Weighted clusters for the spin-1/2 ring-exchange model on a partly diamond-decorated trellis lattice, J = (1, 1, 1, 1), K = 0.3

Spins 1/2 sit on the infinite trellis lattice with each bond of one kind replaced by a bonded pair of sites, each joined to both its ends. Its 2D cell has four sites (A1, A2, B1, B2), and A1(1,0) is A1 shifted by (1,0) cells. Each cell's nine bonds form four symmetry classes:
class 1, J₁ = 1: A1–A1(1,0), A2–A2(1,0) (original bonds, making chains)
class 2, J₂ = 1: A1–A2(0,−1), A1–A2(1,−1) (original bonds, making chains)
class 3, J₃ = 1: A1–B1, A1–B2, A2–B1, A2–B2 (making squares)
class 4, J₄ = 1: B1–B2 (making dimers)
H = Σ J Sᵢ·Sⱼ + K Σ R counts each bond once, with K = 0.3 and ħ = 1. Each cell has a term R on the ring A1–B1–A2–B2. It is the cyclic permutation of the four spins plus its inverse. Bound the ground-state energy per site, e.

Bounds are rounded outwards (lower ones down, upper ones up). Gaps and percentages come from the printed numbers.

Let c₁, c₂, c₃, c₄ be the means of ⟨S·S⟩ over each class and r that of ⟨R⟩ over the rings. Then e = 0.5 c₁ + 0.5 c₂ + c₃ + 0.25 c₄ + 0.075 r. One bond has S·S = −3/4, 1/4 at total spin 0, 1, with levels −0.75, 0.25. R lies between −2 and 2. Term by term, e ≥ −(9/4) × 0.75 − (1/4) × 0.6 = −1.8375.

Any state bounds e from above. These repeat a unit along the given cell vectors, perhaps with commuting or disjoint gates on top, so that interval arithmetic can evaluate them on the infinite lattice.
optimized unit | repeated by | e ≤
20 unentangled spins | (4,−1) (1,1) | −0.3225
one 16-site cluster | (2,0) (0,2) | −0.4411
one 16-site cluster joined by two 4-site gates | (2,0) (1,−2) | −0.4578

For Anderson's cluster bound, spread one cell's total couplings, 2 for c₁, 2 for c₂, 4 for c₃, 1 for c₄ and 0.3 for r, over the matching terms in a cluster, to make an operator W. Averaged over its symmetry copies, ⟨W⟩ = 4e in the ground state, so e ≥ λ/4 for its lowest eigenvalue λ. The weights can be tuned, and other terms added with weights that cancel over equivalent places, since neither changes that average. These are five of 37 clusters tried with tuned weights, each the best trade-off of bound and simplicity in its size range, except III, picked as a weaker contrast:
I, A1 with its six neighbours and one further site: A1, B1, B2, A2, A2(0,−1), A2(1,−1), A1(1,0), A1(−1,0)
II, A1 with its six neighbours and three further sites: A1, B1, B2, A2, A2(0,−1), A2(1,−1), A1(1,0), A1(−1,0), A2(1,0), A2(−1,0)
III, a triangle with four of its ten neighbours and three further sites: A1, A1(−1,0), A2(0,−1), B1, B2, B1(−1,0), B2(−1,0), A2, A2(−1,0), A1(−1,1)
IV, a triangle with eight of its ten neighbours and two further sites: A1, A1(−1,0), A2(0,−1), A2(1,−1), A2(−1,−1), A1(1,0), A1(−2,0), B1, B2, B1(−1,0), B2(−1,0), A2, A2(−1,0)
V, a triangle with eight of its ten neighbours and five further sites: A1, A1(−1,0), A2(0,−1), B1, B2, B1(−1,0), B2(−1,0), A2, A2(−1,0), A1(−1,1), A2(1,−1), A2(−1,−1), A1(1,0), A1(−2,0), A2(2,−1), A2(−2,−1)

The table has certified lower bounds on e, with the number of free weights in brackets. The gap is from a row's best bound to the best trial state's energy, relative to 0.4766, that state's depth below the infinite-temperature energy 0.01875.
cluster | sites | bonds by class | equal weights | tuned weights | added pair terms | added four-site terms | gap | seconds
I | 8 | 3+4+4+1 | −0.5985 | −0.5281 (3) | none free | none free | 15% | 0.2
II | 10 | 5+4+4+1 | −0.5974 | −0.5247 (4) | −0.5222 (9) | −0.5182 (45) | 13% | 0.8
III | 10 | 2+4+8+2 | −0.6122 | none free | none free | none free | 32% | 0.3
IV | 13 | 6+6+8+2 | −0.5609 | −0.5171 (6) | −0.5157 (13) | not run | 12% | 2
V | 16 | 8+10+8+2 | −0.5506 | −0.5154 (9) | −0.5124 (25) | not run | 11% | 30
On V, tuned weights close 38% of the gap from −0.5506 and added pair terms 3.2%. The 8 sites of I beat the 10 of III by 0.0841.

Number the sites of IV from 1 to 13. Each row's terms share its weight evenly.
for | terms | equal weight | mean in a ground state of that W | tuned weight
c₁ | 1–2 | 1/3 | −0.362 | 0.89
c₁ | 1–6, 2–7 | 2/3 | −0.090 | 0.94
c₁ | 3–4, 3–5 | 2/3 | −0.410 | 0.14
c₁ | 12–13 | 1/3 | −0.389 | 0.03
c₂ | 1–3, 2–3 | 2/3 | −0.049 | 0.94
c₂ | 1–4, 2–5 | 2/3 | −0.041 | 0.68
c₂ | 4–6, 5–7 | 2/3 | −0.503 | 0.38
c₃ | 1–8, 1–9, 2–10, 2–11 | 2 | −0.291 | 2.53
c₃ | 8–12, 9–12, 10–13, 11–13 | 2 | −0.308 | 1.47
c₄ | 8–9, 10–11 | 1 | 0.250 | 1
r | 1–8–12–9, 2–10–13–11 | 0.3 | −1.057 | 0.3
Equal weights let c₂ be −0.503 on 4–6 but −0.041 on the equivalent 1–4. Tuning gives these two terms the weights 0.19 and 0.34, and both means become −0.099 in a mixture of the tuned W's lowest states. For total Sᶻ = 1/2, 3/2, 5/2, 7/2, 9/2, W's lowest levels are −2.0681, −2.0426, −1.9790, −1.7960, −1.4982, and no other sector goes below the least of them. With these rounded weights, interval Cholesky factorization proves W ≥ −2.0682, so e ≥ −0.5171.

That optimum still tells apart operators that the lattice makes equivalent. Added terms equalize the set below, the best of up to four tried, using one of the seven further free weights.
added terms | mean beforehand | weight
S·S on 1–7, 2–6 | 0.154 | 0.19
S·S on 4–5 | 0.103 | −0.19
The eleven earlier weights are now 0.9, 0.96, 0.11, 0.03, 0.93, 0.79, 0.28, 2.53, 1.47, 1, 0.3. With this rounding, W ≥ −2.0645, so e ≥ −0.5162, a gain of 0.0009. The table's −0.5157 comes from a separate certificate, with all 13 free weights tuned to seven decimals.

The best lower bound is the table's entry for V with added pair terms, whose certificate isn't printed. So −0.5124 ≤ e ≤ −0.4578, which is 0.1353 to 0.1899 below the unentangled state's −0.3225. Diagonalizing 20 sites with periods (4,−1) (1,1) gives an uncertified −0.4809.
uncertified mean | optimum of cluster V | best trial state | difference × coefficient in e
c₁ | −0.3960 | −0.2905 | 0.0528
c₂ | −0.0794 | −0.0465 | 0.0165
c₃ | −0.0137 | −0.3270 | −0.3133
c₄ | −0.7068 | 0.2500 | 0.2392
r | −1.1242 | −0.3309 | 0.0595
The last column adds up to 0.0547, which differs from cluster V's gap of 0.0546 owing to rounding.

Retuning cluster IV, without added terms, at other values of K gives these bounds, beside some of its uncertified means:
K | e ≥ | r
−0.3 | −0.6433 | 1.67
−0.1 | −0.5664 | 1.37
0.1 | −0.5123 | 0.70
0.5 | −0.5813 | −1.40
0.7 | −0.6608 | −1.87
1.1 | −0.8514 | −1.93
Used as a trial state at another K, the original ground state has energy e + (0.25 r)(K − 0.3), which can't be below that row's bound. Since e ≤ −0.4578, K = 1.1 gives r ≥ (−0.8514 + 0.4578)/0.2 ≥ −1.968 and K = −0.1 gives r ≤ (−0.5664 + 0.4578)/(−0.1) ≤ 1.086.